Relaxation rate of a birth–death process with division

A count n = 0, 1, 2, … rises by one at rate b(n) = 8 + 0.25n (inflow + division) and falls by one at rate d(n) = 0.1n(n + 1) + 0.5 min(n, 1) (recombination with an excess partner + service). Bound the generator's gap Δ, with no cut-off on n.

Bounds are rounded outwards (lower ones down, upper ones up), and the constant B in Hardy's inequality is rounded up. Percentages come from the printed bounds.

For any observable f, the differences f(n+1) − f(n) decay under a tridiagonal matrix whose row n is −d(n), a(n) = b(n) + d(n+1), −b(n+1). Constants drop out, so its lowest level is Δ. A positive trial vector with successive ratios v(n) gives Chen's Barta-type bound Δ ≥ inf κ(n), κ = a(n) − d(n)/v(n−1) − b(n+1)v(n).
With v = 1, κ = 0.2n − 0.05 for n ≥ 1, and runs 0.45, 0.15, 0.35, 0.55, 0.75, 0.95, …. Its least value is at n = 1, so Δ ≥ 3/20.

From π(n+1)/π(n) = b(n)/d(n+1), the equilibrium π runs 0.000010, 0.00012, 0.00089, 0.0045, 0.016, 0.040, 0.079, 0.12, 0.16, 0.16, 0.15, 0.11, 0.075, 0.044, 0.023, 0.011, 0.0046, …, with median 9. Hardy's inequality gives Δ ≥ 1/(4B), where B is the largest product of a tail's probability and the resistance Σ1/(πb) between it and the median. From the unrounded π, the largest on each side are 0.140 × 2.81 for n ≤ 6 and 0.272 × 1.25 for n ≥ 11. So Δ ≥ 1/(4 × 0.394) ≥ 0.634.

To force κ ≥ x, take p(n) = b(n+1)v(n) from the pivots p(n) = a(n) − x − b(n)d(n)/p(n−1):
n | b | d | a | p at x = 1.65, rounded down | at 1.66, up
0 | 8 | 0 | 8.7 | 7.05 | 7.04
1 | 8.25 | 0.7 | 9.35 | 6.88 | 6.87
2 | 8.5 | 1.1 | 10.2 | 7.19 | 7.18
3 | 8.75 | 1.7 | 11.25 | 7.531 | 7.519
4 | 9 | 2.5 | 12.5 | 7.862 | 7.848
5 | 9.25 | 3.5 | 13.95 | 8.182 | 8.165
6 | 9.5 | 4.7 | 15.6 | 8.492 | 8.472
7 | 9.75 | 6.1 | 17.45 | 8.796 | 8.77
8 | 10 | 7.7 | 19.5 | 9.096 | 9.061
9 | 10.25 | 9.5 | 21.75 | 9.394 | 9.344
10 | 10.5 | 11.5 | 24.2 | 9.696 | 9.618
11 | 10.75 | 13.7 | 26.85 | 10.01 | 9.878
12 | 11 | 16.1 | 29.7 | 10.35 | 10.12
13 | 11.25 | 18.7 | 32.75 | 10.77 | 10.31
14 | 11.5 | 21.5 | 36 | 11.39 | 10.36
15 | 11.75 | 24.5 | 39.45 | 12.52 | 10.01
16 | 12 | 27.7 | 43.1 | – | 8.234
17 | 12.25 | 31.1 | 46.95 | – | −0.9785
As p(15) ≥ b(16), continue with v = 1. Then κ(16 + j) − 1.65 ≥ 0.2j + 1.5 ≥ 0, so Δ ≥ 1.65. The pivot −0.9785 shows that a finite block has a level at or below 1.66, so Δ ≤ 1.66.

The same two tests, with x optimized:
pivots kept | tail v | Δ ≥ | Δ ≤ | width over the best upper bound | seconds
3 | 1 | 0.327 | 5.53 | 314% | 0.02
7 | 1 | 1.02 | 3.33 | 139% | 0.02
10 | 1 | 1.41 | 2.32 | 55% | 0.02
13 | 1 | 1.612 | 1.82 | 13% | 0.03
16 | 1 | 1.6527 | 1.676 | 1.4% | 0.03
20 | 1 | 1.65601 | 1.65634 | 0.020% | 0.03
23 | 1 | 1.65605 | 1.65606 | <0.001% | 0.03

So 1.65605 ≤ Δ ≤ 1.65606, a width of under 0.001% of the upper bound. Hardy reaches 38% of that bound, and v = 1 reaches 9.1%. The test function n has ⟨b⟩/Var n ≈ 10.27/5.944, about 1.04 times that bound (uncertified).